A quantum dot of 19 unit cubes in three layers

Layer 1:
· · · ·
A B · ·
C D · ·

Layer 2:
· · E ·
F G H I
J K L M

Layer 3:
· · · ·
· N O P
· Q R S

Layers are stacked along z, with x to the right and y up the page. Bound the lowest eigenvalue λ of the continuum −∇² in the union of A to S, with ψ = 0 on its surface. Which shared faces matter most to the lower bound?

Bounds are rounded outwards (lower ones down, upper ones up). Gaps and losses come from the printed bounds.

Enlarging the dot lowers λ, so the enclosing 4×3×3 box gives λ ≥ π²(1/16 + 1/9 + 1/9) ≥ 2.810. The ball of the same volume 19, with a radius just under 1.6554, lies lower too (Faber–Krahn), so λ ≥ π²/1.6554² ≥ 3.601. Along a wall-to-wall chord of length ℓ, the kinetic energy is at least π²/ℓ² per unit probability. Summed over the axis-parallel chords through a point, 1/ℓ² is 1/16 + 1/9 + 1/4 = 61/144 in G, H, K and L; 1/9 + 1/9 + 1/4 = 17/36 in N and Q; 1/16 + 1/4 + 1/4 = 9/16 in F, I, J and M; 1/9 + 1/4 + 1/4 = 11/18 in B, D, O, P, R and S; 1/4 + 1/4 + 1/4 = 3/4 in A and C; 1/9 + 1 + 1 = 19/9 in E. So λ ≥ 61π²/144 ≥ 4.180.

A plane section, which costs at least its own lowest level (certified separately), can replace two of the chords. Each cube then pays for its section and for the chord normal to it.

normal | sections and their lower bounds | a cheapest cube | λ ≥
x | BDGKNQ 3.56; EHLOR 4.69; ACFJ, IMPS 4.93 | G: 3.56 + π²/16 | 4.17
y | ABFGHINOP, CDJKLMQRS 3.16; E 19.73 | H: 3.16 + π²/9 | 4.25
z | EFGHIJKLM 2.88; NOPQRS 3.56; ABCD 4.93 | G: 2.88 + π²/9 | 3.97

The inscribed 3×2×2 box GHIKLMNOPQRS gives λ ≤ 11π²/18 ≤ 6.032. A better trial state mixes the normalized ground states of two boxes, each extended by zero: u₁ on GHIKLMNOPQRS (3×2×2, level 6.032) and u₂ on ABCDFGJK (2×2×2, level 7.403). Where they overlap, (∫uᵢuⱼ, ∫∇uᵢ·∇uⱼ) is (0.0593, −0.207) for u₁u₂. These are rounded to the safe side, and ψ = 10u₁ + 3u₂ has ∫ψ² ≥ 112.558 and ∫|∇ψ|² ≤ 657.407, so λ ≤ 5.841.

Hersch's method gives each shared face its own number p, and adds p∫ψ² over that face to the energy on one side and −p∫ψ² on the other, which changes nothing in total. Each cube then separates into intervals with these Robin coefficients at their ends (∞ at walls), and λ is at least the lowest cube's level. The table gives each interval's two coefficients and its ground state, with rounded constants and coordinates measured within the cube, and adds up the exact levels, each rounded down.

cube | x ends: ground state | y | z | level ≥
A | (∞, −0.5): sin(1.17x) | (0.1, ∞): sin(1.63(1−y)) | (∞, −0.5): sin(1.17z) | 1.35 + 2.66 + 1.35 = 5.36
B | (0.5, ∞): sin(1.84(1−x)) | (0, ∞): cos(πy/2) | (∞, −1.2): sinh(0.790z) | 3.37 + 2.46 − 0.63 = 5.20
C | (∞, −0.5): sin(1.17x) | (∞, −0.1): sin(1.50y) | (∞, −0.4): sin(1.26z) | 1.35 + 2.26 + 1.59 = 5.20
D | (0.5, ∞): sin(1.84(1−x)) | (∞, 0): sin(πy/2) | (∞, −1.2): sinh(0.790z) | 3.37 + 2.46 − 0.63 = 5.20
E | (∞, ∞): sin(πx) | (−3.8, ∞): sinh(3.80(1−y)) | (∞, ∞): sin(πz) | 9.86 − 14.42 + 9.86 = 5.30
F | (∞, −1.2): sinh(0.790x) | (0, ∞): cos(πy/2) | (0.5, ∞): sin(1.84(1−z)) | −0.63 + 2.46 + 3.37 = 5.20
G | (1.2, 0.2): cos(1.04x − 0.85) | (0, ∞): cos(πy/2) | (1.2, 0.8): cos(1.30z − 0.75) | 1.09 + 2.46 + 1.68 = 5.23
H | (−0.2, 1): cos(0.686x + 0.28) | (0.1, 3.8): sin(1.31(1−y) + 0.33) | (∞, 0.3): sin(1.74z) | 0.47 + 1.72 + 3.03 = 5.22
I | (−1, ∞): (1−x) | (0.1, ∞): sin(1.63(1−y)) | (∞, 0.1): sin(1.63z) | 2.66 + 2.66 = 5.32
J | (∞, −1.1): sinh(0.553x) | (∞, 0): sin(πy/2) | (0.4, ∞): sin(1.79(1−z)) | −0.31 + 2.46 + 3.20 = 5.35
K | (1.1, 0.3): cos(1.07x − 0.80) | (∞, 0): sin(πy/2) | (1.2, 0.7): cos(1.26z − 0.76) | 1.14 + 2.46 + 1.59 = 5.19
L | (−0.3, 0.8): sin(0.472(1−x) + 0.53) | (∞, −0.1): sin(1.50y) | (∞, 0.2): sin(1.69z) | 0.22 + 2.26 + 2.85 = 5.33
M | (−0.8, ∞): sin(0.759(1−x)) | (∞, −0.1): sin(1.50y) | (∞, 0): sin(πz/2) | 0.57 + 2.26 + 2.46 = 5.29
N | (∞, −0.2): sin(1.43x) | (0.1, ∞): sin(1.63(1−y)) | (−0.8, ∞): sin(0.759(1−z)) | 2.05 + 2.66 + 0.57 = 5.28
O | (0.2, 0.9): cos(0.959x − 0.21) | (0, ∞): cos(πy/2) | (−0.3, ∞): sin(1.35(1−z)) | 0.91 + 2.46 + 1.82 = 5.19
P | (−0.9, ∞): sin(0.542(1−x)) | (0.1, ∞): sin(1.63(1−y)) | (−0.1, ∞): sin(1.50(1−z)) | 0.29 + 2.66 + 2.26 = 5.21
Q | (∞, −0.1): sin(1.50x) | (∞, −0.1): sin(1.50y) | (−0.7, ∞): sin(0.921(1−z)) | 2.26 + 2.26 + 0.84 = 5.36
R | (0.1, 0.8): cos(0.863x − 0.12) | (∞, 0): sin(πy/2) | (−0.2, ∞): sin(1.43(1−z)) | 0.74 + 2.46 + 2.05 = 5.25
S | (−0.8, ∞): sin(0.759(1−x)) | (∞, −0.1): sin(1.50y) | (0, ∞): cos(πz/2) | 0.57 + 2.26 + 2.46 = 5.29

Hence λ ≥ 5.19, set by K and O, which beats the planes' 4.25. Subdividing tightens this. Each row below uses the optimal p on its grid for the lower bound, and Rayleigh–Ritz with piecewise triquadratic functions for the upper one. Graded parts grow as 1:3:5 from both ends.

parts per side | numbers p | functions | lower | upper | gap/upper | time
1 | 32 | 71 | 5.26 | 5.67 | 7.2% | 10 ms
2 equal | 356 | 855 | 5.41 | 5.62 | 3.7% | 60 ms
4 equal | 3248 | 8207 | 5.509 | 5.597 | 1.6% | 1.1 s
4 graded | 3248 | 8207 | 5.525 | 5.592 | 1.2% | 1.5 s
6 graded | 11412 | 29351 | 5.555 | 5.589 | 0.61% | 15 s

The undivided cubes give 5.264 with optimal p. Here one face at a time is held at p = 0, a plain Neumann cut, and the others are re-optimized.

face | size of its best p | λ ≥ | loss
E–H | 3.81 | 5.020 | 0.244
B–G | 1.22 | 5.138 | 0.126
D–K | 1.19 | 5.148 | 0.116
J–K | 1.16 | 5.162 | 0.102
F–G | 1.14 | 5.167 | 0.097
G–N | 0.76 | 5.191 | 0.073
K–Q | 0.75 | 5.196 | 0.068
H–I | 1.01 | 5.204 | 0.060
O–P | 0.90 | 5.222 | 0.042
R–S | 0.86 | 5.229 | 0.035
H–O | 0.36 | 5.235 | 0.029
L–M | 0.78 | 5.236 | 0.028
K–L | 0.38 | 5.239 | 0.025
A–B | 0.55 | 5.253 | 0.011

No other face costs more than the last row.